Closed-walk bounds for the Γ-matrix Kitaev model on a bond-depleted simple cubic lattice, K = (1, 1, 1)

Spins 3/2, each with five anticommuting Hermitian matrices Γ that square to 1, sit on an infinite simple cubic lattice with 1/6 of its bonds removed. Its 3D cell has eight sites (A1 to A8), and A6(0,0,1) is A6 shifted by (0,0,1) cells. Each cell's 20 bonds form three symmetry classes:
class 1, K₁ = 1: A1–A2, A3–A6, A4–A8, A5–A7 (making dimers)
class 2, K₂ = 1: A1–A3, A1–A5, A2–A6, A2–A7, A3–A4, A4–A5, A6–A8, A7–A8 (making squares)
class 3, K₃ = 1: A1–A6(0,0,1), A1–A7(−1,−1,0), A2–A3(1,0,1), A2–A5(0,−1,0), A3–A8(−1,−1,0), A4–A6(0,1,0), A4–A7(−1,0,−1), A5–A8(0,0,1) (making squares)
A site uses a different Γ for each of its bonds in H = Σ K ΓᵢΓⱼ. Bound the ground-state energy per site, e, without assuming a flux sector.

Bounds are rounded outwards (lower ones down, upper ones up), and any percentage after “over” down. Gaps come from the printed bounds.

Kitaev's mapping turns H into free Majorana fermions with conserved bond signs uᵢⱼ = −uⱼᵢ = ±1. For the best signs, e = −⟨|ε|⟩/2, averaged over the eigenvalues ε of Mᵢⱼ = iKuᵢⱼ. Row sums show |ε| ≤ 5. The moments μₙ = ⟨εⁿ⟩ count closed walks, and odd loops cancel against their reverses. Let w₁, w₂, w₃, w₄ be the mean product of iu around these loops, from −1 (π flux) to 1:
w₁: A1–A2–A6–A3, four squares a cell
w₂: A1–A5–A8(0,0,1)–A6(0,0,1), four squares a cell
w₃: A1–A3–A4–A5, two squares a cell
w₄: A1–A6(0,0,1)–A4(0,−1,1)–A7(−1,−1,0), two squares a cell
With ΣK² = 5 at A1,
  μ₂ = 5
  μ₄ = 45 + 4w₁ + 4w₂ + 2w₃ + 2w₄
  μ₆ = 485 + 96w₁ + 96w₂ + 48w₃ + 48w₄ + 72v
where −1 ≤ v ≤ 1 averages the 48 further loops a cell that 6 steps can trace.

Cauchy–Schwarz gives e ≥ −√μ₂/2 ≥ −1.1181. An even polynomial that touches t = |ε| from above at 2 and 3 uses more:
  1116 + 583t² − 32t⁴ + t⁶ − 1500t = (t − 2)²(t − 3)²(31 + 10t + t²) ≥ 0.
Averaging gives 1500⟨|ε|⟩ ≤ 3076 − 32w₁ − 32w₂ − 16w₃ − 16w₄ + 72v, which is at most 3244, at w₁ = −1, w₂ = −1, w₃ = −1, w₄ = −1 and v = 1. So e ≥ −811/750 > −1.0814.

For a trial sector, take u = 1 along each bond as listed, but −1 on A1–A2, A6–A8, A1–A7(−1,−1,0) and A2–A5(0,−1,0), repeated in every cell. Then w₁ = −1, w₂ = −1, w₃ = −1 and w₄ = −1, and this sector has μ₄ = 33 and μ₆ = 245. Hölder's inequality gives e ≤ −√(μ₂³/μ₄)/2 ≤ −0.9731, and polynomials under |ε| of degree 8 and 32 give −1.0462 and −1.0631. An uncertified band sum is −1.0633.

Any even polynomial above |ε| on [0, 5] bounds e from below once every loop is given its worst flux. A linear program picks one of each degree, and Sturm's theorem checks it. The last two columns describe the uncertified optimum, and like the gap they use the loop relations.
degree | loop types | e ≥ | with loop relations | relative gap to −1.0631 | touches at t | w₁, w₂, w₃, w₄
2 | 0 | −1.1181 | −1.1181 | 5.2% | 2.2 | –
4 | 4 | −1.1004 | −1.1004 | 3.5% | 2.1, 5.0 | −1, −1, −1, −1
6 | 12 | −1.0807 | −1.0680 | 0.46% | 1.5, 2.8 | −0.97, −0.97, −0.97, −0.97
8 | 44 | −1.0807 | −1.0671 | 0.38% | 1.4, 2.8, 5.0 | −1, −1, −1, −1
10 | 268 | −1.0807 | −1.0653 | 0.21% | 1.4, 2.6, 3.2 | −0.99, −0.99, −0.99, −0.99
The 6266 loop relations at degree 10 are among the linear inequalities that follow when two loops' signs fix that of a third.

The best lower bound is the table's entry for degree 10 with loop relations, from a separate polynomial that isn't printed. So −1.0653 ≤ e ≤ −1.0631. At degree 10 with the loop relations, w₁ ≥ −0.89 would force e ≥ −1.0627, so over 94% of those squares have π flux; and w₂ ≥ −0.9 would force e ≥ −1.0628, so over 95% of those squares have π flux; and w₃ ≥ −0.84 would force e ≥ −1.0628, so over 92% of those squares have π flux. Only w₁, w₂ and w₃ were tested in this way.